Lower bounds from smaller clusters, for a negative biexciton with hole mass 5 and electron masses 3, 1 and 1 in a plane

Five point charges move in a continuous plane, with H = Σ pᵢ²/2mᵢ + Σᵢ<ⱼ qᵢqⱼ/rᵢⱼ and ħ = 1. Particles 1 to 5 have charges +1, +1, −1, −1, −1 and masses 5, 5, 3, 1, 1. E is the bottom of the spectrum, at zero total momentum, with identical particles symmetric in space. Labels such as 13 name groups of particles. Bound E by splitting H.

Bounds are rounded outwards (lower ones down, upper ones up). Gaps, and percentages of them, come from the printed numbers.

If H is split into pieces, E is at least the sum of their ground energies. An attraction −g/r with kinetic energy νk²/2, where the momentum k is conjugate to the separation, has the ground energy −2g²/ν. An isolated pair has ν = 1/mᵢ + 1/mⱼ:
attracting pairs | g | ν | energy alone
13, 23 | 1 | 8/15 | −3.75
14, 15, 24, 25 | 1 | 1.2 | −5/3

Drop the repulsions (12, 34, 35, 45) and divide each particle's kinetic energy equally among its attractions. Rounded down, the pairs get ν₁₃ = ν₂₃ = 7/30; ν₁₄ = ν₁₅ = ν₂₄ = ν₂₅ = 17/30, so E ≥ −2[2 × 1/(7/30) + 4 × 1/(17/30)] ≥ −31.261. Better, particle 1 gives all to 13; 2 gives all to 23; 3 gives 0.5 to 13 and 0.5 to 23; 4 gives 0.5 to 14 and 0.5 to 24; 5 gives 0.5 to 15 and 0.5 to 25. Then ν₁₃ = ν₂₃ = 11/30; ν₁₄ = ν₁₅ = ν₂₄ = ν₂₅ = 0.5, and E ≥ −2[2 × 1/(11/30) + 4 × 1/0.5] ≥ −26.910.

At zero total momentum p₁ can be eliminated, and any combination Σcₙpₙ with cⱼ − cᵢ = 1 (and c₁ = 0) is conjugate to the separation of i and j. A semidefinite program picks
k₁₃ = 0.57p₂ + p₃ + 0.377p₄ + 0.377p₅, ν₁₃ = 0.42
k₁₄ = 0.215p₂ + 0.142p₃ + p₄ + 0.145p₅, ν₁₄ = 0.683
k₁₅ = 0.215p₂ + 0.142p₃ + 0.145p₄ + p₅, ν₁₅ = 0.683
k₂₃ = −0.57p₂ + 0.43p₃ − 0.193p₄ − 0.193p₅, ν₂₃ = 0.42
k₂₄ = −0.215p₂ − 0.073p₃ + 0.785p₄ − 0.07p₅, ν₂₄ = 0.683
k₂₅ = −0.215p₂ − 0.073p₃ − 0.07p₄ + 0.785p₅, ν₂₅ = 0.683
To three decimals, Σνk² is 0.399p₂² + 0.532p₃² + 1.197p₄² + 1.197p₅² + 0.399p₂·p₃ + 0.399p₂·p₄ + 0.399p₂·p₅ + 0.398p₃·p₄ + 0.398p₃·p₅ + 0.397p₄·p₅, and twice the kinetic energy is 0.4p₂² + 0.533p₃² + 1.2p₄² + 1.2p₅² + 0.4p₂·p₃ + 0.4p₂·p₄ + 0.4p₂·p₅ + 0.4p₃·p₄ + 0.4p₃·p₅ + 0.4p₄·p₅. Unrounded, the latter minus the former is positive semidefinite. So E ≥ −2[2 × 1/0.42 + 4 × 1/0.683] ≥ −21.237.

A triple can also keep part of a repulsion. Each takes a positive part of the kinetic form, which fixes its three ν (rounded here, with their shares of the isolated values; the rest of each is spent in triples that lack that pair). Its energy is at least inf (hφ)/φ for its Hamiltonian h and any φ > 0 (Barta). Here log φ is a polynomial of 255 terms in compactified distances, and Bernstein expansions verify the infimum. With optimized shares:
134 (and likewise 135, 234, 235): potential −0.27/r₁₃ − 0.45/r₁₄ + 0.5/r₃₄, with ν₁₃ = 0.1301 (24%), ν₁₄ = 0.3614 (30%), ν₃₄ = 0.1046 (7.8%). Its pair 14 alone would have −1.121, and the triple is above −1.1387.
145 (and likewise 245): potential −0.4/r₁₄ − 0.4/r₁₅ + 0.5/r₄₅, with ν₁₄ = 0.3197 (27%), ν₁₅ = 0.3197 (27%), ν₄₅ = 0.2552 (13%). Its pair 14 alone would have −1.001, and the triple is above −1.0164.
123: potential −0.46/r₁₃ − 0.46/r₂₃ + 0.66/r₁₂, with ν₁₃ = 0.2387 (45%), ν₂₃ = 0.2387 (45%), ν₁₂ = 0.0138 (3.5%). Its pair 13 alone would have −1.773, and the triple is above −1.7889.
124 (and likewise 125): potential −0.15/r₁₄ − 0.15/r₂₄ + 0.17/r₁₂, with ν₁₄ = 0.1770 (15%), ν₂₄ = 0.1770 (15%), ν₁₂ = 0.0013 (0.33%). Its pair 14 alone would have −0.2542, and the triple is above −0.3175.
So E ≥ −4 × 1.1387 − 2 × 1.0164 − 1.7889 − 2 × 0.3175 ≥ −9.012.

From above, 300 correlated Gaussians give E ≤ −6.274, in ball arithmetic. Relative to that energy:
pieces | E ≥ | gap | seconds
pairs, equal shares | −31.261 | 398% | –
pairs, tuned shares | −26.910 | 329% | –
pairs, mixed momenta | −21.237 | 238% | 0.02
triples | −9.012 | 44% | 120
Thus −9.012 ≤ E ≤ −6.274, from the row for triples. Triples close 82% of the gap that pairs leave.

The rest is uncertified. The triples' own trial energies add up to −8.889, so up to about 4.5% of their gap comes from bounding them, and the rest from the splitting. With the repulsions dropped, the best triples would give about −20.1. In the Gaussian state the repulsion is 2.56 (12), 3.38 (34, 35) and 1.08 (45), or 47% of the pairs' gap of 14.963. Each triple's mean in that state exceeds its bound. The last column is the loss, relative to |E|, of the best splitting without that triple and its copies.
triple | mean | excess, over all copies | loss without it
134 (×4) | −0.8156 | 1.2924 | 55%
145 (×2) | −0.6788 | 0.6752 | 16%
123 | −1.5436 | 0.2453 | 26%
124 (×2) | −0.0556 | 0.5238 | 8.7%

The relaxations' optimal ⟨1/r⟩, beside the Gaussian state's:
pairs | coupling | pairs' optimum | triples' optimum | Gaussians
12 | +1 | dropped | 1.4 | 2.56
13, 23 | −1 | 9.52 | 4.8 | 5.43
14, 15, 24, 25 | −1 | 5.86 | 2.9 | 2.18
34, 35 | +1 | dropped | 0.72 | 1.69
45 | +1 | dropped | 0.61 | 1.08